19 + 1 unequal charges on the sphere S² with the logarithmic repulsion −ln r

20 classical particles lie on the unit sphere in ℝ³: 19 of kind A with charge q = 1 and 1 of kind B with charge q = 10. A pair at chord distance r has the energy qq′ times −ln r. Enclose the lowest total energy E₀.

Bounds are rounded outwards (lower ones down, upper ones up). Unless stated otherwise, gaps come from the printed bounds, and shares of the gap are rounded so that they add up.

With t = x·y = 1 − r²/2, two unit charges have f(t) = −½ ln(2 − 2t). The zonal polynomials of S² are P₁ = t, P₂ = (3t² − 1)/2, P₃ = (5t³ − 3t)/2, P₄ = (35t⁴ − 30t² + 3)/8, … By the addition theorem, Σ_ij z_i z_j P_k(t_ij) ≥ 0 for any weights z.

First take z = q. Then any h = Σ c_k P_k ≤ f with c₁, c₂, … ≥ 0 gives E₀ ≥ [841c₀ − 119h(1)]/2, as Σq = 29 and Σq² = 119. That is the Delsarte–Yudin problem for M = 841/119 ≈ 7.067 equal particles. If their low multipoles vanished, a particle's partners would have Σ t^j = M⟨t^j⟩ − 1, with the uniform average ⟨t^j⟩, that is −1, 1.3557, −1, 0.4134, … The best h of degree m touches f at the nodes t of their Gauss or Radau rule, with weights w, and proves 59.5 Σ w f. The table uses the unrounded t and w.
m | t (w) | f(t) | lower bound
1 | −0.165 (6.07) | −0.4229 | −152.7
2 | −1 (1.33), 0.070 (4.73) | −0.6931, −0.3102 | −142.4
3 | −0.797 (2), 0.145 (4.07) | −0.6398, −0.2680 | −141.0

A single h touches f at the same t for all pairs, whatever their charges. Instead give pairs of the kinds a and b their own h_ab = c_ab + Σ G_k[a, b] P_k ≤ f. If the matrices G_k are positive semidefinite, each multipole term T_k = ½ Σ_ij q_i q_j G_k[a_i, a_j] P_k(t_ij) is nonnegative, and E is a constant plus Σ_pairs qq′(f − h_ab) + Σ T_k. A certificate of degree 4, checked in interval arithmetic, is
h_AA = −0.23042 + 0.664 P₁ + 0.2822 P₂ + 0.133 P₃ + 0.0519 P₄
h_AB = −0.30794 + 0.4608 P₁ + 0.0694 P₂ − 0.0162 P₃ − 0.0124 P₄
The lone B has no pair of its own, and G_k[B, B] = 0.3198, 0.0171, 0.002, 0.003. The G_k pass an exact positivity test, with determinants 1.1×10⁻⁵, 9.3×10⁻⁶, 3.6×10⁻⁶, 1.9×10⁻⁶. The constant is qq′c_ab for each pair, less ½q² Σ_k G_k[a, a] for each particle:
E₀ ≥ 171 × (−0.23042) + 190 × (−0.30794) − 9.5 × 1.1311 − 50 × 0.3419 = −125.75087.

Semidefinite programs give the best certificates. The middle columns are the dual optimum's nearest shell with at least 0.05 partners, as t (partners), and are uncertified.
degree | A around A | A around B | lower bound | seconds
1 | 0.079 (18) | −0.357 (19) | −147.1 | 0.07
2 | 0.39 (14.34) | −0.319 (16.94) | −134.1 | 0.09
4 | 0.653 (8.05) | −0.106 (11.92) | −125.74 | 0.1
5 | 0.715 (6.34) | −0.093 (11.72) | −124.647 | 0.2
7 | 0.759 (4.83) | −0.024 (9.64) | −124.001 | 0.2
12 | 0.76 (4.74) | 0.001 (8.87) | −123.9639 | 0.3
20 | 0.761 (4.7) | −0.001 (8.92) | −123.9611 | 0.95

The best of 800 numerical descents (point group Cs) has its nearest pairs in these ranges (up to four in a row).
pairs | t (partners) | energy of all such pairs
A around A | 0.82 to 0.65 (4.63), 0.57 (0.21), 0.49 to 0.43 (0.84), 0.37 to 0.11 (4.63) | −32.34753
A around B | 0.03 to −0.03 (9), −0.49 to −0.62 (7), −0.92 to −0.93 (3) | −91.53256
So −123.9611 ≤ E₀ ≤ −123.8800. Relative to the correlation energy (the 54.15 saved over random positions), the gap is 32% with a single h of degree 3, and with matrices 43% at degree 1, 19% at 2, 3.4% at 4, 1.4% at 5, 0.22% at 7, 0.15% at 12 and 0.15% at 20.

From unrounded values, the last gap comes from f − h on AA pairs (41%), T₈ (14%), T₁₁ (8%), T₇ (7%) and other terms, each no larger (30% in all). In the degree-20 certificate, the top eigenvectors of G₁, G₂, …, times the charges, weight a B 6.79, 2.26, −1.06, −1.72, −0.17, 1.47, 1.28 times as much as an A, against the charge ratio 10.